Testing a bound from the variance for a sextic single well

(a) A particle on the line has H = −d²/dx² + V with V = x⁶/4 + x/4 (ħ²/2m = 1). E₀ is its lowest energy. The state ψ = φ = e^(−3x²/4) has mean energy η and variance σ². Let C = η − σ²/3, which is Temple's formula with the gap above φ in the harmonic problem whose lowest state is φ. Prove or refute the claim E₀ ≥ C.
(b) A particle on the line has H = −d²/dx² + V with V = x⁶/2 + x/4 (ħ²/2m = 1). The state ψ = φ = e^(−x²) has mean energy η and variance σ². Let C = η − σ²/4, which is Temple's formula with the gap above φ in the harmonic problem whose lowest state is φ. The rest is as in (a).
(c) A particle on the line has H = −d²/dx² + V with V = 4x⁶ + x/4 (ħ²/2m = 1). The state ψ = φ = e^(−3x²/2) has mean energy η and variance σ². Let C = η − σ²/6, which is Temple's formula with the gap above φ in the harmonic problem whose lowest state is φ. The rest is as in (a).

Bounds are rounded outwards (lower ones down, upper ones up), energy variances are rounded up, and in the proof C is rounded towards E₀. Percentages come from the rounded numbers as printed.

(a) For ψ = φ = e^(−3x²/4), (H − 1)ψ = (x⁶/4 − 9x²/4 + x/4 + 1/2)φ. Averaging over the normalized φ², x is Gaussian with mean 0 and variance 1/3, so ⟨x⟩ = 0, ⟨x²⟩ = 1/3, ⟨x³⟩ = 0, ⟨x⁴⟩ = 1/3, ⟨x⁶⟩ = 5/9, ⟨x⁷⟩ = 0, ⟨x⁸⟩ = 35/27 and ⟨x¹²⟩ = 385/27. Then
  (ψ, (H − 1)ψ) = ⟨x⁶/4 − 9x²/4 + x/4 + 1/2⟩ = 5/36 − 3/4 + 1/2 = −1/9
  ‖(H − 1)ψ‖² = ⟨x¹²/16 − 9x⁸/8 + x⁷/8 + x⁶/4 + 81x⁴/16 − 9x³/8 − 35x²/16 + x/4 + 1/4⟩ = 385/432 − 35/24 + 5/36 + 27/16 − 35/48 + 1/4 = 337/432
so η = 1 − 1/9 = 8/9 and σ² = 337/432 − (1/9)² = 995/1296. So C = 8/9 − (995/1296)/3 = 2461/3888 < 0.633. Temple's inequality would need a proof that the rest of the spectrum lies above 8/9 + 3 = 35/9.

For real W(x), integrating ‖ψ′ + Wψ‖² by parts gives H = A†A + U, with A = d/dx + W and U = V + W′ − W². As A†A ≥ 0, E₀ ≥ inf U, and a number lies under U if the difference can be written with no negative term. With W = kx³ + bx + a, U = (1/4 − k²)x⁶ − 2bkx⁴ − 2akx³ + (3k − b²)x² + (1/4 − 2ab)x + b − a², and inf U is largest near a = 0.108, b = 0.760 and k = 0.293. For W = 3x³/10 + 3x/4 + 9/80,
  W′ = 9x²/10 + 3/4 and W² = 9x⁶/100 + 9x⁴/20 + 27x³/400 + 9x²/16 + 27x/160 + 81/6400
  U = 4x⁶/25 − 9x⁴/20 − 27x³/400 + 27x²/80 + 13x/160 + 4719/6400
  U − 29/40 = (x − 5/4)²[(x + 1/8)²[(4/25)(x + 9/8)² + 1/200] + 37/25600] + (1/128)(x + 1/5)² + 241/51200 ≥ 0
so E₀ ≥ 29/40 = 0.725. That exceeds C, so the claim is true here.

Upper bound. The mean energy of any trial state is at least E₀. Take ψ = φ = e^(−2x²/3), so that ψ′/φ = −4x/3. Averaging over the normalized φ², x is Gaussian with mean 0 and variance 3/8, so ⟨x⟩ = 0, ⟨x²⟩ = 3/8 and ⟨x⁶⟩ = 405/512. Then
  kinetic = ⟨16x²/9⟩ = 2/3
  potential = ⟨x⁶/4 + x/4⟩ = 405/2048
and E₀ ≤ 2/3 + 405/2048 = 5311/6144 < 0.865.

So 0.725 ≤ E₀ ≤ 0.865, a gap of 15% of the zero-point energy (0.943). Numerically (uncertified) E₀ ≈ 0.7975. On the same scale the lower bound misses it by 7.7%, and the upper by 7.2%. C ≈ 0.6330 lies below the numerical E₀ by 17% of that scale. The next level is near 3.07, against η ≈ 0.889.

(b) For ψ = φ = e^(−x²), (H − 1)ψ = (x⁶/2 − 4x² + x/4 + 1)φ. Averaging over the normalized φ², x is Gaussian with mean 0 and variance 1/4, so ⟨x⟩ = 0, ⟨x²⟩ = 1/4, ⟨x³⟩ = 0, ⟨x⁴⟩ = 3/16, ⟨x⁶⟩ = 15/64, ⟨x⁷⟩ = 0, ⟨x⁸⟩ = 105/256 and ⟨x¹²⟩ = 10395/4096. Then
  (ψ, (H − 1)ψ) = ⟨x⁶/2 − 4x² + x/4 + 1⟩ = 15/128 − 1 + 1 = 15/128
  ‖(H − 1)ψ‖² = ⟨x¹²/4 − 4x⁸ + x⁷/4 + x⁶ + 16x⁴ − 2x³ − 127x²/16 + x/2 + 1⟩ = 10395/16384 − 105/64 + 15/64 + 3 − 127/64 + 1 = 20379/16384
so η = 1 + 15/128 = 143/128 and σ² = 20379/16384 − (15/128)² < 1.24. Exactly, σ² = 10077/8192, so C = 143/128 − (10077/8192)/4 = 26531/32768 < 0.810. Temple's inequality would need a proof that the rest of the spectrum lies above 143/128 + 4 = 655/128.

With W = kx³ + bx + a, U = (1/2 − k²)x⁶ − 2bkx⁴ − 2akx³ + (3k − b²)x² + (1/4 − 2ab)x + b − a², and inf U is largest near a = 0.0913, b = 0.904 and k = 0.412. For W = 2x³/5 + 9x/10 + 7/80,
  W′ = 6x²/5 + 9/10 and W² = 4x⁶/25 + 18x⁴/25 + 7x³/100 + 81x²/100 + 63x/400 + 49/6400
  U = 17x⁶/50 − 18x⁴/25 − 7x³/100 + 39x²/100 + 37x/400 + 5711/6400
  U − 17/20 = (x + 1)²[(17/50)(x² − x − 1/8)² + (9/200)(x − 5/6)² + 3509/611200] + (529/19100)(x − 7/184)² ≥ 0
so E₀ ≥ 17/20 = 0.85. That exceeds C, so the claim is true here.

Upper bound. Take ψ = φ = e^(−3x²/4), so that ψ′/φ = −3x/2. Averaging over the normalized φ², x is Gaussian with mean 0 and variance 1/3, so ⟨x⟩ = 0, ⟨x²⟩ = 1/3 and ⟨x⁶⟩ = 5/9. Then
  kinetic = ⟨9x²/4⟩ = 3/4
  potential = ⟨x⁶/2 + x/4⟩ = 5/18
and E₀ ≤ 3/4 + 5/18 = 37/36 < 1.028.

So 0.850 ≤ E₀ ≤ 1.028, a gap of 16% of the zero-point energy (1.08). Numerically (uncertified) E₀ ≈ 0.9542. On the same scale the lower bound misses it by 9.6%, and the upper by 6.8%. C ≈ 0.8097 lies below the numerical E₀ by 13% of that scale. The next level is near 3.65, against η ≈ 1.12.

(c) For ψ = φ = e^(−3x²/2), (H − 2)ψ = (4x⁶ − 9x² + x/4 + 1)φ. Averaging over the normalized φ², x is Gaussian with mean 0 and variance 1/6, so ⟨x⟩ = 0, ⟨x²⟩ = 1/6, ⟨x³⟩ = 0, ⟨x⁴⟩ = 1/12, ⟨x⁶⟩ = 5/72, ⟨x⁷⟩ = 0, ⟨x⁸⟩ = 35/432 and ⟨x¹²⟩ = 385/1728. Then
  (ψ, (H − 2)ψ) = ⟨4x⁶ − 9x² + x/4 + 1⟩ = 5/18 − 3/2 + 1 = −2/9
  ‖(H − 2)ψ‖² = ⟨16x¹² − 72x⁸ + 2x⁷ + 8x⁶ + 81x⁴ − 9x³/2 − 287x²/16 + x/2 + 1⟩ = 385/108 − 35/6 + 5/9 + 27/4 − 287/96 + 1 = 2633/864
so η = 2 − 2/9 = 16/9 and σ² = 2633/864 − (2/9)² = 7771/2592. So C = 16/9 − (7771/2592)/6 = 19877/15552 < 1.279. Temple's inequality would need a proof that the rest of the spectrum lies above 16/9 + 6 = 70/9.

With W = bx³ + ax, U = (4 − b²)x⁶ − 2abx⁴ + (3b − a²)x² + x/4 + a, and inf U is largest near a = 1.46 and b = 1.22. For W = 6x³/5 + 7x/5,
  W′ = 18x²/5 + 7/5 and W² = 36x⁶/25 + 84x⁴/25 + 49x²/25
  U = 64x⁶/25 − 84x⁴/25 + 41x²/25 + x/4 + 7/5
  U − 41/30 = 64x⁶/25 − 84x⁴/25 + 41x²/25 + x/4 + 1/30 = (15/32)(x + 4/15)² + (64/25)x²(x² − 2/3)² + 4x⁴/75 + 241x²/7200 ≥ 0
so E₀ ≥ 41/30 > 1.366. That exceeds C, so the claim is true here.

Upper bound. Take ψ = φ = e^(−3x²/2), so that ψ′/φ = −3x. Averaging over the normalized φ², x is Gaussian with mean 0 and variance 1/6, so ⟨x⟩ = 0, ⟨x²⟩ = 1/6 and ⟨x⁶⟩ = 5/72. Then
  kinetic = ⟨9x²⟩ = 3/2
  potential = ⟨4x⁶ + x/4⟩ = 5/18
and E₀ ≤ 3/2 + 5/18 = 16/9 < 1.778.

So 1.366 ≤ E₀ ≤ 1.778, a gap of 24% of the zero-point energy (1.70). Numerically (uncertified) E₀ ≈ 1.6160. On the same scale the lower bound misses it by 15%, and the upper by 9.5%. C ≈ 1.2781 lies below the numerical E₀ by 20% of that scale. The next level is near 6.14, against η ≈ 1.78.